Local energies of the ladder with Ising legs and Heisenberg rungs in a field

Each cell n ∈ ℤ has two spins ½, with Pauli matrices (Xₙ, Yₙ, Zₙ) and (X′ₙ, Y′ₙ, Z′ₙ), and

H = Σₙ [XₙXₙ₊₁ + X′ₙX′ₙ₊₁ + XₙX′ₙ + YₙY′ₙ + ZₙZ′ₙ − Zₙ − Z′ₙ].

Bound the ground-state energy per cell, e, by Barta's inequality with Jastrow functions.

Bounds are rounded outwards (lower ones down, upper ones and ⟨H⟩ up), but a fraction's decimal after ≈ is rounded to the nearest. Gaps come from the printed bounds.

Turning sites 1, 2′, 3, 4′, … by π about z leaves no positive off-diagonal element. The ground state is then nonnegative, so for any ψ > 0, e is an average of the local energy Hψ/ψ per cell over configurations, and at least its minimum. A pattern lists the sites in the order 1, 1′, 2, … and repeats.

For ψ = 1 the local energy is −3 on ↑↑, −5 on ↑↓, 1 on ↓↓, −4 on ↑↑↑↓ and −13/3 on ↑↑↑↓↑↓, and a search of all patterns finds nothing lower than −5.

For ψ = Πₙ u^((1/2) (Zₙ + Z′ₙ)) v^((1/2) ZₙZ′ₙ), lowering Zₙ and lowering Zₙ₊₁ multiplies ψ by u⁻² v^(−Z′ₙ − Z′ₙ₊₁); lowering Zₙ and raising Zₙ₊₁, by v^(−Z′ₙ + Z′ₙ₊₁); lowering Z′ₙ and lowering Z′ₙ₊₁, by u⁻² v^(−Zₙ − Zₙ₊₁); lowering Z′ₙ and raising Z′ₙ₊₁, by v^(−Zₙ + Zₙ₊₁); lowering Zₙ and raising Z′ₙ, by 1 (with the values before the move).

pattern | local energy | at u = 16/13, v = 2/3
↑↑ | −1 − 2u⁻²v⁻² | −3.9707
↑↓ | −3 − u⁻²v² − u²v² | −3.9666
↓↓ | 3 − 2u²v⁻² | −3.8166
↑↑↑↓ | −3 − u⁻² | −3.6602
↑↓↑↓↓↑↓↑ | −3 − 0.5(u⁻²v² + u²v²) − v² | −3.9278

Each piece of the local energy depends on at most four consecutive spins, so a configuration is a path through overlapping words, and the lowest is a cycle. The table shows a few, including the lowest from a search of them all, the pattern ↑↑, so e ≥ −2033/512 ≈ −3.9707.

A matrix-product state of bond dimension 16 gives e ≤ −3.690. Each row below optimizes one factor for every product of z components of its type. Distances count places in the order above. The factors printed above were simplified, so a row of the same type can do better. A gap is the distance to −3.690 as a fraction of |e| ≈ 3.690.

products | factors | e ≥ | gap | some lowest patterns | ⟨H⟩ in ψ | time
one site | 2 | −5 | 36% | ↑↓, ↓↑ | −2.99999 | 0.01 s
pairs, distance ≤ 1 | 4 | −3.941 | 6.8% | ↑↑, ↑↓, ↓↑ | −3.640 | 0.01 s
pairs, distance ≤ 2 | 6 | −3.900 | 5.7% | ↑↑, ↑↑↓↓, ↑↑↓↓↓↓ | −3.645 | 0.02 s
pairs, distance ≤ 3 | 8 | −3.900 | 5.7% | ↑↑, ↑↓, ↓↑ | −3.645 | 0.02 s
pairs, distance ≤ 4 | 10 | −3.897 | 5.6% | ↑↑, ↑↓, ↓↑ | −3.643 | 0.05 s
pairs, distance ≤ 5 | 12 | −3.897 | 5.6% | ↑↑, ↑↓, ↓↑ | −3.643 | 0.2 s
pairs, distance ≤ 6 | 14 | −3.897 | 5.6% | ↑↑, ↑↓, ↓↑ | not computed | 1 s
degree ≤ 4, distance ≤ 2 | 8 | −3.894 | 5.5% | ↑↑, ↑↑↓↓, ↑↑↓↓↓↓ | −3.639 | 0.02 s
degree ≤ 4, distance ≤ 3 | 16 | −3.769 | 2.1% | ↑↓, ↓↑, ↑↓↓↑ | −3.6826 | 0.2 s

So local energies and that state give −3.769 ≤ e ≤ −3.690. The lower bound comes from the optimized factors of the row “degree ≤ 4, distance ≤ 3”, by a separate certificate that is not printed. For comparison, locally translation-invariant density matrices on eight spins give e ≥ −3.726 (0.7 s), a gap of 0.036, which is 2.2 times narrower than the 0.079 of local energies. Altogether, with those density matrices, −3.726 ≤ e ≤ −3.690.